Is there a bond in the 5gπg state of an electron and the charges 1.2 and 1.2?

An electron in ℝ³ has H = −½Δ − 1.2/r_A − 1.2/r_B in atomic units, with A and B fixed R apart. In ξ = (r_A+r_B)/R and η = (r_B−r_A)/R, the level that becomes 5g in the united atom, 5gπg, has axial angular momentum m = 1, no node in ξ and 3 nodes in η. With its energy E(R), does W = E + 1.44/R have a well, or dip under its limit at infinite R?

Bounds are rounded outwards (lower ones down, upper ones up), with distances after "good to" rounded up. The percentage and the limit on t come from the printed numbers, and are rounded down.

At large R, 5gπg becomes the antisymmetric pair of n = 3 parabolic states with n₁ = 0, n₂ = 1, at −2/25. There W ≈ −2/25 + 6/(25R) − 9/(2R²) + 15/(2R³) (uncertified), which repels at long range through the charges 1.2 and 0.2 of the fragments.

With E = −2p²/R², 2r_Ar_B(H−E) is the sum of X = −∂(ξ²−1)∂ + 1/(ξ²−1) + p²(ξ²−1) − 2.4Rξ on ξ > 1 and Y = −∂(1−η²)∂ + 1/(1−η²) + p²(1−η²) on |η| < 1. X's lowest eigenvalue α and Y's fourth β grow with p and cancel at the level, so 5gπg lies above a trial energy exactly when α + β > 0 there. On Laguerre and Legendre series, X and Y are diagonal plus a sum of squares. Dropping the squares beyond a cut gives exact floors under α and β, and zeroing the coefficients beyond it gives ceilings. At R = 30, cuts at N Laguerre and L Legendre terms of the right parity give:
N | L | W ≥ | W ≤ | above −2/25?
2 | 3 | −0.09702 | −0.07366 | undecided
2 | 4 | −0.07786 | −0.07574 | yes
3 | 5 | −0.07594 | −0.07590 | yes

By the virial theorem the product RE falls as R grows, with slope −⟨−½Δ⟩. So a floor under E at R keeps W ≥ −2/25 inwards as far as (RE + 1.44)/(−2/25). From R = 30:
E(30) ≥ −0.124, so RW ≥ 30×(−0.124) + 1.44 = −2.28, good to 28.5.
E(28.5) ≥ −0.126, so RW ≥ 28.5×(−0.126) + 1.44 = −2.151, good to 26.9.
E(26.9) ≥ −0.1283, so RW ≥ 26.9×(−0.1283) + 1.44 = −2.01127, good to 25.2.
E(25.2) ≥ −0.1308, so RW ≥ 25.2×(−0.1308) + 1.44 = −1.85616, good to 23.3.
E(23.3) ≥ −0.1336, so RW ≥ 23.3×(−0.1336) + 1.44 = −1.67288, good to 21.
E(21) ≥ −0.137, so RW ≥ 21×(−0.137) + 1.44 = −1.437, good to 18.
E(18) ≥ −0.14, so RW ≥ 18×(−0.14) + 1.44 = −1.08, good to 13.5.
E(13.5) ≥ −0.14, so RW ≥ 13.5×(−0.14) + 1.44 = −0.45, good to 5.7.
E(5.7) ≥ −0.121, so RW ≥ 5.7×(−0.121) + 1.44 = 0.7503, which isn't negative.
These 9 steps (70 ms) prove W ≥ −2/25 for all R ≤ 30. They exclude neither a well above −2/25 nor one beyond 30. The 0.24/R alone would allow steps of 0.24/(2/25) ≈ 3; the first is 1.5, and the shortest but the last 1.5.

At R = 30, E ≤ −0.123903 lies at least 0.0439 under −2/25, which is at least 91.4% of the repulsion 1.44/30. Multiplying both charges by t and dividing R by t multiplies E by t² and the repulsion by t³, so 5gπg would dip under its limit for t < 0.914.